Building Bazley's bound for ¹A′, ³A′ and ³A″ in He₂H³⁺ (isosceles triangle with apex angle 30°, R = 1.25 bohr)

Two electrons move in the continuum around fixed nuclei: He(1) and H are each a distance R from He(2), at an angle of 30°, where R = 1.25. In atomic units Ĥ = h₁ + h₂ + 1/r₁₂, with h = −∇²/2 − 2/r_He(1) − 2/r_He(2) − 1/r_H. Energies omit the nuclear repulsion, 2/0.647 + 2/1.25 + 4/1.25 ≈ 7.891. The point group is Cs, with He(1) at (0.55, 0, 0), He(2) at (−0.67, −0.29, 0) and H at (0.24, 0.57, 0). In each of the sectors ¹A′ (totally symmetric), ³A′ and ³A″ (transforming like z), the levels are E₀ ≤ E₁ ≤ …, with each multiplet counted once. Which configurations carry the lower bound on E₀?

Bounds are rounded outwards (lower ones down, upper ones up). Gaps and percentages come from the printed numbers.

The states of h below −0.58 are counted by the eigenvalues above 1 of its Birman–Schwinger kernel. Expanding that in 1950 Sturmians, with a bound on the rest, shows that eigenvalue number 31 is at most 0.966, so there are only 30: 20×a′ + 10×a″. Gaussian orbitals |i⟩ approximate those, and 5×a′ + 2×a″ more, marked °, allow for correlation. Bounds on their residuals prove h ≥ Σ eᵢ|i⟩⟨i| − 0.58(1 − P), where P projects on all 37. These are the main ones used below, with their radius about the centre of charge, their mean inverse distance from each kind of centre (which shows where they sit) and their e:

orbital | √⟨r²⟩ | ⟨1/r_He(1)⟩ | ⟨1/r_He(2)⟩ | ⟨1/r_H⟩ | e
1a′ | 0.802 | 1.90 | 1.19 | 1.49 | −5.280
2a′ | 1.06 | 1.23 | 1.85 | 0.99 | −3.768
3a′ | 1.35 | 0.97 | 0.76 | 1.12 | −2.578
1a″ | 1.47 | 0.83 | 0.75 | 0.80 | −2.361
4a′ | 2.1 | 0.71 | 0.57 | 0.65 | −1.934
5a′ | 2.0 | 0.68 | 0.71 | 0.64 | −1.565
6a′ | 2.3 | 0.58 | 0.63 | 0.55 | −1.486
7a′ | 2.4 | 0.54 | 0.60 | 0.54 | −1.443
2a″ | 2.2 | 0.55 | 0.57 | 0.54 | −1.404
4a″ | 3.2 | 0.42 | 0.40 | 0.41 | −1.155
10a′ | 4.0 | 0.37 | 0.32 | 0.35 | −0.997
10a″ | 5.6 | 0.26 | 0.24 | 0.25 | −0.681
20a′ | 6.5 | 0.23 | 0.21 | 0.22 | −0.607
21a′° | 2.2 | 1.19 | 1.58 | 0.88 | −0.357
11a″° | 2.4 | 0.88 | 0.96 | 0.78 | −0.258
23a′° | 2.4 | 1.14 | 1.39 | 0.86 | −0.214
12a″° | 2.7 | 0.95 | 0.77 | 0.85 | −0.109
25a′° | 2.7 | 1.44 | 0.80 | 0.93 | 0.062

Without repulsion a configuration has its bare energy, the sum of its e. A state with an electron outside P is only known to lie above −5.280 − 0.58 = −5.860, a ceiling on every bound from these orbitals. Bazley's projection restores part of the repulsion: by Cauchy–Schwarz, 1/r₁₂ is at least the operator that is (Q r₁₂ Q)⁻¹ on a set Q of configurations and 0 elsewhere, so that replacement lowers every level. A bound is set either by an eigenvalue of the matrix inside Q or by something left outside. Q starts from the lowest configuration. Each later step adds the lowest one outside if that holds the bound down, and otherwise the one that gains most at that step. The first few give a certificate: with their bare energies D on a diagonal and a rounded matrix M ≥ Q r₁₂ Q, completing squares in D + M⁻¹ − x leaves as many negative ones as there are eigenvalues below x. That is done with the exact M⁻¹ and shown rounded, without terms under 0.0005, and rounding M and x can leave it a little below the table's row for the same configurations. The conclusions use each table's last row, and not these short certificates.

¹A′ has 25·26/2 (a′⊗a′) + 12·13/2 (a″⊗a″) = 403 configurations. From above, 256 correlated Gaussians give −9.3470, which leaves 1.2130 to recover from bare (1a′)².

added to Q | its bare energy | bound set by | E₀ ≥ | recovered
(1a′)² | −5.280 − 5.280 = −10.560 | Q's matrix | −9.567 | 81.9%
(2a′)² | −3.768 − 3.768 = −7.536 | Q's matrix | −9.538 | 84.3%
1a′ 4a′ | −5.280 − 1.934 = −7.214 | Q's matrix | −9.513 | 86.3%
1a′ 25a′° | −5.280 + 0.062 = −5.218 | Q's matrix | −9.501 | 87.3%
1a′ 10a′ | −5.280 − 0.997 = −6.277 | Q's matrix | −9.491 | 88.1%
1a′ 20a′ | −5.280 − 0.607 = −5.887 | Q's matrix | −9.480 | 89.0%
(3a′)² | −2.578 − 2.578 = −5.156 | Q's matrix | −9.476 | 89.4%
all 403 |  | Q's matrix | −9.416 | 94.3%

For the first three, with x = −9.515:

rows of M | rows of M⁻¹, to four decimals | diagonal of D + M⁻¹ − x
1.007  −0.223  −0.251 | 1.0625  0.1761  0.1221 | 0.0175
−0.223  1.263  0.119 | 0.1761  0.8254  −0.0269 | 2.8044
−0.251  0.119  2.012 | 0.1221  −0.0269  0.5138 | 2.8148

The quadratic form is about 2.815(v₃ + 0.043v₁ − 0.010v₂)² + 2.804(v₂ + 0.063v₁)² + 0.0010v₁². Outside Q nothing is below 1a′ 2a′ at −9.048, so E₀ ≥ −9.515, against the table's −9.513.

³A′ has 25·24/2 (a′⊗a′) + 12·11/2 (a″⊗a″) = 366 configurations. From above, 256 correlated Gaussians give −8.2832, which leaves 0.7648 to recover from bare 1a′ 2a′.

added to Q | its bare energy | bound set by | E₀ ≥ | recovered
1a′ 2a′ | −5.280 − 3.768 = −9.048 | Q's matrix | −8.371 | 88.5%
2a′ 4a′ | −3.768 − 1.934 = −5.702 | Q's matrix | −8.360 | 90.0%
1a′ 23a′° | −5.280 − 0.214 = −5.494 | Q's matrix | −8.355 | 90.6%
1a′ 6a′ | −5.280 − 1.486 = −6.766 | Q's matrix | −8.351 | 91.1%
2a′ 5a′ | −3.768 − 1.565 = −5.333 | Q's matrix | −8.348 | 91.5%
2a′ 21a′° | −3.768 − 0.357 = −4.125 | Q's matrix | −8.343 | 92.2%
1a′ 7a′ | −5.280 − 1.443 = −6.723 | Q's matrix | −8.340 | 92.6%
all 366 |  | Q's matrix | −8.309 | 96.6%

For the first three, with x = −8.356:

rows of M | rows of M⁻¹, to four decimals | diagonal of D + M⁻¹ − x
1.476  −0.250  −0.149 | 0.6954  0.0761  0.0500 | 0.0034
−0.250  2.261  0.035 | 0.0761  0.4507  −0.0022 | 3.1047
−0.149  0.035  2.021 | 0.0500  −0.0022  0.4985 | 3.3605

The quadratic form is about 3.361(v₃ + 0.015v₁ − 0.001v₂)² + 3.105(v₂ + 0.025v₁)² + 0.0008v₁². Outside Q nothing is below 1a′ 3a′ at −7.858, so E₀ ≥ −8.356, against the table's −8.355.

³A″ has 25·12 (a′⊗a″) = 300 configurations. From above, 256 correlated Gaussians give −6.9539, which leaves 0.6871 to recover from bare 1a′ 1a″.

added to Q | its bare energy | bound set by | E₀ ≥ | recovered
1a′ 1a″ | −5.280 − 2.361 = −7.641 | Q's matrix | −7.030 | 88.9%
1a′ 4a″ | −5.280 − 1.155 = −6.435 | Q's matrix | −7.019 | 90.5%
1a″ 4a′ | −2.361 − 1.934 = −4.295 | Q's matrix | −7.011 | 91.7%
1a′ 12a″° | −5.280 − 0.109 = −5.389 | Q's matrix | −7.006 | 92.4%
1a′ 10a″ | −5.280 − 0.681 = −5.961 | Q's matrix | −7.000 | 93.3%
2a′ 2a″ | −3.768 − 1.404 = −5.172 | Q's matrix | −6.997 | 93.7%
2a′ 11a″° | −3.768 − 0.258 = −4.026 | Q's matrix | −6.995 | 94.0%
all 300 |  | Q's matrix | −6.974 | 97.1%

For the first three, with x = −7.012:

rows of M | rows of M⁻¹, to four decimals | diagonal of D + M⁻¹ − x
1.636  −0.374  −0.244 | 0.6372  0.0749  0.0592 | 0.0082
−0.374  3.126  0.073 | 0.0749  0.3289  −0.0023 | 0.9059
−0.244  0.073  2.535 | 0.0592  −0.0023  0.4002 | 3.1172

The quadratic form is about 3.117(v₃ + 0.019v₁ − 0.001v₂)² + 0.906(v₂ + 0.083v₁)² + 0.0009v₁². Outside Q nothing is below 1a′ 2a″ at −6.684, so E₀ ≥ −7.012, against the table's −7.011.

Taking out of the full Q every configuration with an orbital of one symmetry lowers the bounds by:

orbitals | ¹A′ | ³A′ | ³A″
a′ | 1.144 (to bare (1a′)²) | 0.739 (to bare 1a′ 2a′) | 0.667 (to bare 1a′ 1a″)
a″ | 0.015 | 0.003 | 0.667 (to bare 1a′ 1a″)

The full bounds took 22 s. In the vector that attains each (uncertified), the slack comes from the projected repulsion and from replacing h by e. Those two parts reach from the unrounded bound up to that vector's own true energy, and so need not add up to the gap to the Gaussians' upper bound. That gap is also given relative to the ionization energy (the ion's ground energy, from a separate trial function, less this level's upper bound: −5.273 + 9.347 = 4.074 for ¹A′, −5.273 + 8.283 = 3.010 for ³A′, −5.273 + 6.953 = 1.680 for ³A″).

sector | leading weights | true − projected repulsion | ⟨h₁ + h₂⟩ − bare | gap
¹A′ | (1a′)² 0.976, 1a′ 2a′ 0.0093, (2a′)² 0.0063 | 1.1377 − 1.0759 = 0.0618 | 0.0161 | 0.0690 (1.7%)
³A′ | 1a′ 2a′ 0.995, 2a′ 4a′ 0.0010, 1a′ 6a′ 0.00084 | 0.7329 − 0.7237 = 0.0092 | 0.0175 | 0.0258 (0.86%)
³A″ | 1a′ 1a″ 0.981, 1a′ 4a″ 0.012 | 0.6514 − 0.6378 = 0.0136 | 0.0096 | 0.0201 (1.2%)